Bound states of a tree with eleven attractive vertices and two leads

The wires are BE, GH, GI, GJ, IL of length 1; AB, AD, BC, CF, FG, IK, LM of length 2. Half-infinite leads start at H and K. A continuous ψ has the energy ∫ψ′² + Σαψ(vertex)², with α = −3/2 at B, C, F, K and M; α = −1 at A, D and L; α = −1/2 at H, I and J; α = 0 at E and G. Count the levels λ = −κ² below the continuum, and bound them.

Bounds on λ and κ are rounded outwards (lower ones down, upper ones up), and for the supersolution κ coth κℓ is rounded down and κ/sinh κℓ up. Percentages and factors come from the printed bounds, and are rounded up.

For given vertex values, named after the vertices, the least energy is approached with ψ linear on the wires and nearly constant on the leads:

B²/2 − C²/2 − D²/2 + E² − F²/2 + 7G²/2 + H²/2 + 2I² + J²/2 − K² + L²/2 − M² − AB − AD − BC − 2BE − CF − FG − 2GH − 2GI − 2GJ − IK − 2IL − LM
= −(1/2)(D + A)² + (1/2)(A − B)² + (E − B)² − (B + C/2)² − (1/4)(C + 2F)² + (1/2)(F − G)² + (1/2)(H − 2G)² + (1/2)(J − 2G)² − (G + I)² − (K + I/2)² + (13/4)(I − 4L/13)² + (5/26)(L − 13M/5)² − (23/10)M².

With six negative squares, there are exactly six negative levels.

Cutting every wire at its midpoint lowers all levels, and forcing ψ = 0 at a vertex's neighbours raises the lowest. Either way, each attractive vertex is left at the centre of a star, whose κ solves one equation.

vertex | cut star | pinned star
A | κ[2 tanh(κ)] = 1, κ ≤ 0.772 | unbound: Σ1/ℓ = 1 ≥ 1
B | κ[tanh(κ/2) + 2 tanh(κ)] = 3/2, κ ≤ 0.845 | unbound: Σ1/ℓ = 2 ≥ 3/2
C, F | κ[2 tanh(κ)] = 3/2, κ ≤ 0.991 | κ[2 coth(2κ)] = 3/2, κ ≥ 0.643
D | κ[tanh(κ)] = 1, κ ≤ 1.2 | κ[coth(2κ)] = 1, κ ≥ 0.957
H | κ[1 + tanh(κ/2)] = 1/2, κ ≤ 0.416 | unbound: Σ1/ℓ = 1 ≥ 1/2
I | κ[2 tanh(κ/2) + tanh(κ)] = 1/2, κ ≤ 0.514 | unbound: Σ1/ℓ = 5/2 ≥ 1/2
J | κ[tanh(κ/2)] = 1/2, κ ≤ 1.044 | unbound: Σ1/ℓ = 1 ≥ 1/2
K | κ[1 + tanh(κ)] = 3/2, κ ≤ 0.88 | κ[1 + coth(2κ)] = 3/2, κ ≥ 0.705
L | κ[tanh(κ/2) + tanh(κ)] = 1, κ ≤ 0.888 | unbound: Σ1/ℓ = 3/2 ≥ 1
M | κ[tanh(κ)] = 3/2, κ ≤ 1.622 | κ[coth(2κ)] = 3/2, κ ≥ 1.49

So −2.64 ≤ λ₁ ≤ −2.22.

For given vertex values, the least energy plus κ²∫ψ² is a quadratic form. Its matrix Q has the diagonal α + κ×(leads) + Σκ coth κℓ and the off-diagonals −κ/sinh κℓ. At κ = 1.51, (κ coth κℓ, κ/sinh κℓ) is (1.664, 0.702) for ℓ = 1; (1.517, 0.148) for ℓ = 2. Rounded down and applied to (1, 1, 1, 1, 1, 1, 1, 1, 1, 1, 1, 2, 20), Q gives

A: 2.034×1 − 0.148×(1 + 1) = 1.738
B: 3.198×1 − 0.148×(1 + 1) − 0.702×1 = 2.2
C: 1.534×1 − 0.148×(1 + 1) = 1.238
D: 0.517×1 − 0.148×1 = 0.369
E: 1.664×1 − 0.702×1 = 0.962
F: 1.534×1 − 0.148×(1 + 1) = 1.238
G: 6.509×1 − 0.148×1 − 0.702×(1 + 1 + 1) = 4.255
H: 2.674×1 − 0.702×1 = 1.972
I: 4.345×1 − 0.702×(1 + 2) − 0.148×1 = 2.091
J: 1.164×1 − 0.702×1 = 0.462
K: 1.527×1 − 0.148×1 = 1.379
L: 2.181×2 − 0.702×1 − 0.148×20 = 0.7
M: 0.017×20 − 0.148×2 = 0.044

Such a positive vector with no negative row (a supersolution) makes Q positive semidefinite, so λ₁ ≥ −2.2801. In general Q has one negative pivot for each level below −κ². Take the pivots from A to M.

At κ = 1.504 they are 2.02, 3.17, 1.52, 0.500, 1.50, 1.51, 6.48, 2.59, 4.25, 1.08, 1.51, 2.05, 0.00056, and at 1.503 the negative one is M's −0.00045, so −2.2621 ≤ λ₁ ≤ −2.2590.
At κ = 1.033 they are 1.13, 1.90, 0.596, 0.0021, 0.526, 0.486, 4.92, 1.72, 3.08, 0.669, 0.576, 1.16, −0.494, and at 1.032 the negative ones are F's −3.1 and M's −0.50, so −1.0671 ≤ λ₂ ≤ −1.0650.
At κ = 0.887 they are 0.879, 1.52, 0.316, −0.179, 0.670, 0.036, 2.05, 1.26, 2.45, 0.158, 0.263, 0.550, −0.735, and at 0.886 the negative ones are D's −0.18, J's −0.14 and M's −0.63, so −0.7868 ≤ λ₃ ≤ −0.7849.
At κ = 0.749 they are 0.656, 1.15, 0.047, −0.465, −0.681, 1.83, 4.30, 1.24, 2.46, 0.436, 0.024, −0.121, 0.357, and at 0.748 the negative ones are D's −0.47, E's −0.73, L's −0.19 and M's −0.032, so −0.5611 ≤ λ₄ ≤ −0.5595.
At κ = 0.614 they are 0.458, 0.743, −0.250, −0.634, 0.933, 0.097, 2.50, 0.884, 1.98, 0.0056, −1.96, 0.029, −6.15, and at 0.613 the negative ones are C's −0.25, D's −0.64, J's −0.030, L's −1.3 and M's −0.65, so −0.3770 ≤ λ₅ ≤ −0.3757.
At κ = 0.322 they are 0.135, −0.952, −0.136, 5.34, −0.011, 36.5, 3.66, 0.593, 1.75, 0.071, −0.880, −0.227, 0.028, and at 0.321 the negative ones are B's −0.96, C's −0.14, E's −0.014, K's −0.89, L's −0.24 and M's −0.011, so −0.10369 ≤ λ₆ ≤ −0.10304.

Against those upper bounds, κ² of the deepest cut stars overstates the binding energies by at most 17%, 36%, 39%, 76%, a factor of 2.7 and a factor of 7.7, and the supersolution, with κ set just above the numerical ground state's, overstates the first by at most 0.94%.

With R the inverse of the zero-energy form's matrix, changing one α by −1/Rᵥᵥ makes that form singular, and a level passes through zero.

vertex | α | Rᵥᵥ | the count becomes
A | −1 | 35/23 | 7 for α < −58/35 ≈ −1.66
B | −3/2 | −11/23 | 5 for α ≥ 13/22 ≈ 0.591
C | −3/2 | 48/23 | 7 for α < −95/48 ≈ −1.98
D | −1 | −11/23 | 5 for α ≥ 12/11 ≈ 1.09
E | 0 | 12/23 | 7 for α < −23/12 ≈ −1.92
F | −3/2 | 35/23 | 7 for α < −151/70 ≈ −2.16
G | 0 | −11/23 | 5 for α ≥ 23/11 ≈ 2.09
H | −1/2 | 2/23 | 7 for α < −12
I | −1/2 | 12/23 | 7 for α < −29/12 ≈ −2.42
J | −1/2 | 2/23 | 7 for α < −12
K | −3/2 | −20/23 | 5 for α ≥ −7/20 ≈ −0.350
L | −1 | 52/23 | 7 for α < −75/52 ≈ −1.44
M | −3/2 | −10/23 | 5 for α ≥ 4/5